A two-dimensional donor in a quarter disc with a harmonic potential: hypervirial bounds

In effective atomic units, H = −½∇² − 1/r + ½r² acts in the 2D continuum region r < 2, 0 < φ < π/2, with ψ = 0 at r = 2 and ψ = 0 on the flat part of the boundary. Use moments of the density to locate E, the lowest level with the angular factor sin 2φ, and its force on the wall at r = R = 2, meaning −∂E/∂R at fixed potential. Levels are counted within that sector.

Bounds, including intermediate ones, are rounded outwards (lower ones down, upper ones up), and the e at which the search starts is rounded down. Gaps come from the printed numbers.

With r = 2x and e = 8E, u = √r × (radial function) obeys −u″ + Qu = eu, where Q = (15/4)/x² − 4/x + 16x². Let ∫u² dx = 1 and w = u′(1)². For g(0) = 0, the commutator with g∂ + ∂g gives ⟨Dg⟩ = g(1)w, where Dg = ½g‴ + 2(e − Q)g′ − Q′g. So
  g = x: w = 2e + 4⟨1/x⟩ − 64⟨x²⟩
  g = x²: w = 4e⟨x⟩ − (15/2)⟨1/x⟩ + 12 − 96⟨x³⟩
  g = x³: w = 6e⟨x²⟩ − 12 + 20⟨x⟩ − 128⟨x⁴⟩
  g = x⁴: w = 8e⟨x³⟩ − (21/2)⟨x⟩ + 28⟨x²⟩ − 160⟨x⁵⟩
  g = x⁵: w = 10e⟨x⁴⟩ + 36⟨x³⟩ − 192⟨x⁶⟩
  g = x⁶: w = 12e⟨x⁵⟩ + (45/2)⟨x³⟩ + 44⟨x⁴⟩ − 224⟨x⁷⟩
  g = x⁷: w = 14e⟨x⁶⟩ + 60⟨x⁴⟩ + 52⟨x⁵⟩ − 256⟨x⁸⟩
  g = x⁸: w = 16e⟨x⁷⟩ + (231/2)⟨x⁵⟩ + 60⟨x⁶⟩ − 288⟨x⁹⟩
If Dg > 0 inside and g(1) ≤ 0, the two sides have opposite signs, so no level has that e. Dg is linear in e, so checking two energies excludes all between. The windows below are placed knowing the levels, from local-energy bounds.

The term ½r² is at least 0. Removing the wall at r = 2 lowers every level, to the Coulomb level n = 2 + 1/2 = 5/2, so E ≥ −1²/(2·2.5²) = −0.08000. The search therefore starts at e = −1.

g = x − 2x² + x³ has g(1) = 0 and
  x·Dg = e(2x − 8x² + 6x³) + 19 − 36x + 20x² − 64x³ + 192x⁴ − 128x⁵.
At e = −1 that is 19 − 38x + 28x² − 70x³ + 192x⁴ − 128x⁵, which stays above 2.9 on 0 < x < 1, coming closest near x = 1.
At e = 12 that is 19 − 12x − 76x² + 8x³ + 192x⁴ − 128x⁵, which stays above 0.65 on 0 < x < 1, coming closest near x = 0.68.
This excludes −1 ≤ e ≤ 12.

g = x − 4x³ + 3x⁴ has g(1) = 0 and
  x·Dg = e(2x − 24x³ + 24x⁴) + 4 + 48x − (223/2)x² + 20x³ + 512x⁵ − 480x⁶.
At e = 12 that is 4 + 72x − (223/2)x² − 268x³ + 288x⁴ + 512x⁵ − 480x⁶, which stays above 3.8 on 0 < x < 1, coming closest near x = 0.59.
At e = 16 that is 4 + 80x − (223/2)x² − 364x³ + 384x⁴ + 512x⁵ − 480x⁶, which stays above 0.36 on 0 < x < 1, coming closest near x = 0.61.
This excludes 12 ≤ e ≤ 16.

g = x + 5x³ − 25x⁴ + 28x⁵ − 9x⁶ has g(1) = 0 and
  x·Dg = e(2x + 30x³ − 200x⁴ + 280x⁵ − 108x⁶) + 4 − 60x + (725/2)x² − 764x³ + (1611/2)x⁴ − 1036x⁵ + 4000x⁶ − 5376x⁷ + 2016x⁸.
At e = 16 that is 4 − 28x + (725/2)x² − 284x³ − (4789/2)x⁴ + 3444x⁵ + 2272x⁶ − 5376x⁷ + 2016x⁸, which stays above 2.9 on 0 < x < 1, coming closest near x = 0.57.
At e = 18 that is 4 − 24x + (725/2)x² − 224x³ − (5589/2)x⁴ + 4004x⁵ + 2056x⁶ − 5376x⁷ + 2016x⁸, which stays above 0.18 on 0 < x < 1, coming closest near x = 0.59.
This excludes 16 ≤ e ≤ 18.

g = x − 10x² + 132x³ − 907x⁴ + 2620x⁵ − 3583x⁶ + 2327x⁷ − 580x⁸ has g(1) = 0 and
  x·Dg = e(2x − 40x² + 792x³ − 7256x⁴ + 26200x⁵ − 42996x⁶ + 32578x⁷ − 9280x⁸) + 79 − 1704x + (24327/2)x² − 25460x³ + (29325/2)x⁴ − 34928x⁵ + 199134x⁶ − 537840x⁷ + 802592x⁸ − 595712x⁹ + 167040x¹⁰.
At e = 38 that is 79 − 1628x + (21287/2)x² + 4636x³ − (522131/2)x⁴ + 960672x⁵ − 1434714x⁶ + 700124x⁷ + 449952x⁸ − 595712x⁹ + 167040x¹⁰, which stays above 0.6 on 0 < x < 1, coming closest near x = 0.74.
At e = 42 that is 79 − 1620x + (20967/2)x² + 7804x³ − (580179/2)x⁴ + 1065472x⁵ − 1606698x⁶ + 830436x⁷ + 412832x⁸ − 595712x⁹ + 167040x¹⁰, which stays above 2.9 on 0 < x < 1, coming closest near x = 0.39.
This excludes 38 ≤ e ≤ 42.

Local-energy bounds show that the lowest level is the only one between e = 18 and 38, with the next Δ ≈ 42.4 higher. For each degree of g, linear programs extend chains of excluded windows inwards from those two values until the steps become small, each aimed part of the way to the known level and checked exactly. On what is left, any g with g(1) = 1 puts w between the extremes of Dg.
degree | new windows | e ≥ | e ≤ | gap/Δ | w ≥ | w ≤ | seconds
4 | 0 | 18 | 38 | 0.47 | 19 | 61 | 0.06
6 | 2 | 19 | 38 | 0.45 | 22 | 61 | 0.1
8 | 11 | 24.3 | 28.8 | 0.11 | 32.5 | 41.1 | 0.3
10 | 12 | 25.12 | 25.71 | 0.014 | 34.0 | 35.2 | 0.4
12 | 15 | 25.467 | 25.510 | 0.0010 | 34.680 | 34.763 | 0.6
14 | 16 | 25.4795 | 25.4813 | 4.2e-5 | 34.7033 | 34.7068 | 0.8
The best of these give 3.18493 ≤ E ≤ 3.18517, and the force w/(2R³) = w/16 lies between 2.16895 and 2.16918.

The eigenfunction has e ≈ 25.48, ⟨1/x⟩ ≈ 1.846, ⟨x⟩ ≈ 0.5885 and ⟨x²⟩ ≈ 0.3694 (uncertified), so the first relation reads w ≈ 50.96 + 7.38 − 23.64 ≈ 34.7.